Electron capture from He⁺ (n = 1) into N⁶⁺ (n = 3)

An electron in ℝ³ has H = −½Δ − 7/r_A − 2/r_B in atomic units, with A and B fixed R apart. In ξ = (r_A+r_B)/R and η = (r_B−r_A)/R, the level 3dσ of NHe⁸⁺ has axial angular momentum m = 0, no node in ξ and 2 nodes in η, and 4fσ has one more in η (the names are those of the united atom). How close do their energies E come for 5 ≤ R ≤ 8?

Bounds are rounded outwards (lower ones down, upper ones up). Percentages and the tables' bounds on the gap come from the printed numbers.

A's n = 3 parabolic state with n₁ = 0, n₂ = 2 has E ≈ −49/18 − 2/R − 18/(7R²) − 144/(49R³), and B's n = 1 state with n₂ = 0 has E ≈ −2 − 7/R. To order 1/R these uncertified curves meet at 5/(13/18) = 6.92, and with all their terms at 6.25. Their combinations have 2 + 0 = 2 or 3 nodes in η.

With E = −2p²/R², 2r_Ar_B(H−E) is the sum of X = −∂(ξ²−1)∂ + p²(ξ²−1) − 9Rξ on ξ > 1 and Y = −∂(1−η²)∂ + p²(1−η²) − 5Rη on |η| < 1. Both levels use X's lowest eigenvalue α, with Y's third or fourth β. Those never coincide, so 3dσ and 4fσ can't cross. As α + β grows with p and vanishes at a level, the level is above a trial energy exactly when α + β > 0 there. On Laguerre and Legendre series, X and Y are diagonal plus a sum of squares. Dropping the squares beyond a cut gives exact floors under α and β, and zeroing the coefficients beyond it gives ceilings.
At R = 6.26 and p = 7.825, 3dσ has α ≤ −43.529 and β ≤ 43.505, so α + β ≤ −0.024, and 4fσ has α ≥ −43.53 and β ≥ 43.57, so α + β ≥ 0.04. In Y, 61.23(1−η²) − 31.30η crests at η = −0.26 with the value 65.2, 21.7 above 3dσ's β ≈ 43.5, so the electron has to tunnel from B to A.

At 6.26, cuts at N Laguerre and L Legendre terms give:
N | L | 3dσ | 4fσ | apart by at least | time
2 | 5 | [−26.9, −3.0] | [−13.4, −2.1] | overlap | 6 ms
2 | 7 | [−7.90, −3.12] | [−4.10, −2.65] | overlap | 6 ms
2 | 9 | [−3.52, −3.12] | [−3.13, −3.01] | overlap | 6 ms
2 | 11 | [−3.178, −3.124] | [−3.127, −3.113] | overlap | 7 ms
2 | 13 | [−3.1310, −3.1273] | [−3.1231, −3.1193] | 0.0042 | 7 ms
3 | 15 | [−3.12761, −3.12759] | [−3.11963, −3.11960] | 0.00796 | 7 ms

From 5 to 8 the two trade places. The last column has each one's probability (uncertified) of being on B's side of the crest in Y's potential.
R | 3dσ | 4fσ | gap ≤ | on B
5 | [−3.42, −3.41] | [−3.26, −3.25] | 0.17 | 0.96, 0.04
6.1 | [−3.155, −3.154] | [−3.137, −3.136] | 0.019 | 0.91, 0.09
6.2 | [−3.137, −3.136] | [−3.127, −3.126] | 0.011 | 0.75, 0.25
6.26 | [−3.127595, −3.127594] | [−3.119610, −3.119609] | 0.00799 | 0.44, 0.56
6.32 | [−3.121, −3.120] | [−3.111, −3.110] | 0.011 | 0.15, 0.85
6.5 | [−3.106, −3.105] | [−3.081, −3.080] | 0.026 | 0.01, 0.99
8 | [−3.02, −3.01] | [−2.88, −2.87] | 0.15 | <0.01, >0.99

A table says nothing between its rows, but the product RE falls as R grows, by the virial theorem. So on a stretch [x, y] the gap is at least (y × 4fσ's floor at y − x × 3dσ's ceiling at x)/y. For instance,
on [7.67, 8], (7.67×3.03 − 8×2.88)/8 ≥ 0.0250;
on [7.41, 7.67], (7.41×3.04 − 7.67×2.92)/7.67 ≥ 0.0169;
on [7.2, 7.41], (7.2×3.059 − 7.41×2.948)/7.41 ≥ 0.0243;
on [6.2606, 6.267], (6.2606×3.1275 − 6.267×3.1187)/6.267 ≥ 0.00560;
on [6.2542, 6.2606], (6.2542×3.1283 − 6.2606×3.1196)/6.2606 ≥ 0.00550;
on [6.2477, 6.2542], (6.2477×3.1292 − 6.2542×3.1204)/6.2542 ≥ 0.00554;
on [5.14, 5.36], (5.14×3.37 − 5.36×3.22)/5.36 ≥ 0.0116;
on [5, 5.14], (5×3.41 − 5.14×3.24)/5.14 ≥ 0.0771.
50 stretches prove a gap of at least 0.00500, 105 stretches (1.0 s) prove 0.00750, and 179 stretches (1.8 s) prove 0.00785. So the least gap is in [0.00785, 0.00799], which fixes it to 1.8%; its top end is 0.40% of He⁺'s n = 1 binding energy.

The slopes of the two series differ by 5/R² − 5.14/R³ − 8.82/R⁴ = 0.101 at R = 6.26. With that, Landau–Zener theory (no bound) gives even odds of capture in one passage at the radial speed π(0.00799)²/(2 ln 2 × 0.101) = 0.0014.